Bazley's matrices for the lowest S state of two particles of masses 3 and 1 around a charge 6

In the continuum, with a fixed nucleus, in units of 1/6 bohr and 36 hartree,
H = p₁²/6 + p₂²/2 − 1/r₁ − 1/r₂ + 1/(6r₁₂).
Bound E, the bottom of the spectrum with L = 0 and even parity.

Final and intermediate bounds are rounded outwards (lower ones down, upper ones up), with their coefficients rounded in the safe direction. Gaps come from the printed bounds.

1. No repulsion. The lowest S levels Eₖ are −2 (1s1s), −13/8 (1s2s), −14/9 (1s3s) and −49/32 (1s4s), with the continuum at −3/2, so E ≥ −2. The radial functions, before normalizing, are
1s of particle 1: e^(−3r); 1s of particle 2: e^(−r); 2s of particle 2: (2 − r)e^(−r/2); 3s of particle 2: (27 − 18r + 2r²)e^(−r/3).

2. The matrix B of r₁₂. With x < y the two radii, r₁₂'s Legendre series contains (x²/(3y) + y)P₀. Call the radial integrals Dₖ. For example, particle 1's 1s cloud, spherically averaged, lies at a mean distance r + 1/(9r) − (1/(9r) + 1/6)e^(−6r) from a point at radius r.
B₁₁ = D₀ = 205/128
B₁₂ = D₀ ≈ −0.538737
B₂₂ = D₀ ≈ 6.02663
B₁₃ = D₀ ≈ −0.233340
B₂₃ = D₀ ≈ −1.84372
B₃₃ = D₀ ≈ 13.5120

3. Projecting the repulsion. On any span of these states, 1/(6r₁₂) ≥ B⁻¹/6 by Cauchy–Schwarz, while states outside it keep at least the next bare level. With 1s1s alone, B₁₁ ≤ 1.6016 gives E ≥ min(−2 + 1/(6·1.6016), −13/8) ≥ −1.89594.
For more states, let M = 6B + diag(1/(Eₖ − e)). By Sylvester's law of inertia, the projected operator has as many levels below e as there are Eₖ < e, less the number of M's negative pivots. Each M below comes from the rounded B, and its pivots have the same signs with the exact B.
With 1s2s added, at e = −1.89303, above one bare level, M ≈ [0.26096, −3.232422; −3.232422, 39.89071] has pivots 0.26, −0.15. So E ≥ −1.89303.
With 1s3s added, at e = −1.89228, above one bare level, M ≈ [0.32605, −3.232422, −1.400040; −3.232422, 39.90117, −11.06232; −1.400040, −11.06232, 84.0418] has pivots 0.33, 7.86, −1.17. So E ≥ −1.89228.
Likewise, at e = −1.59507, above two bare levels, M ≈ [7.13981, −3.232422, −1.400040; −3.232422, 2.74849, −11.06232; −1.400040, −11.06232, 106.3792] has pivots 7.14, 1.29, −0.35, so the second S level is at least −1.59507.

4. A trial state. Couple the orbitals e^(−17r) (s) and e^(−5r) (s), which have ⟨p²⟩ = 289 and 25, and ⟨1/r⟩ = 17 and 5.
The first has the potential 1/r − (1/r + 17)e^(−34r), which over the second's radial density 500r²e^(−10r) gives F⁰ ≈ 5 − 0.25826 − 0.19957 = 4.54217.
Multiplying the exponents by t gives ⟨H⟩ ≤ 60.66667t² − 21.24297t, whose minimum at t ≈ 0.1751 proves E ≤ −1.85960.

Result: −1.89228 ≤ E ≤ −1.85960. Relative to the trial energy's rise above step 1, 0.1404, the gaps are 25.9% (one state), 23.8% (two states) and 23.3% (three states). A large basis gives −1.86060 (uncertified), 0.03168 above the lower bound and 0.001 below the upper. Removing the outer particle within this sector takes between 12.9 and 14.2 hartrees.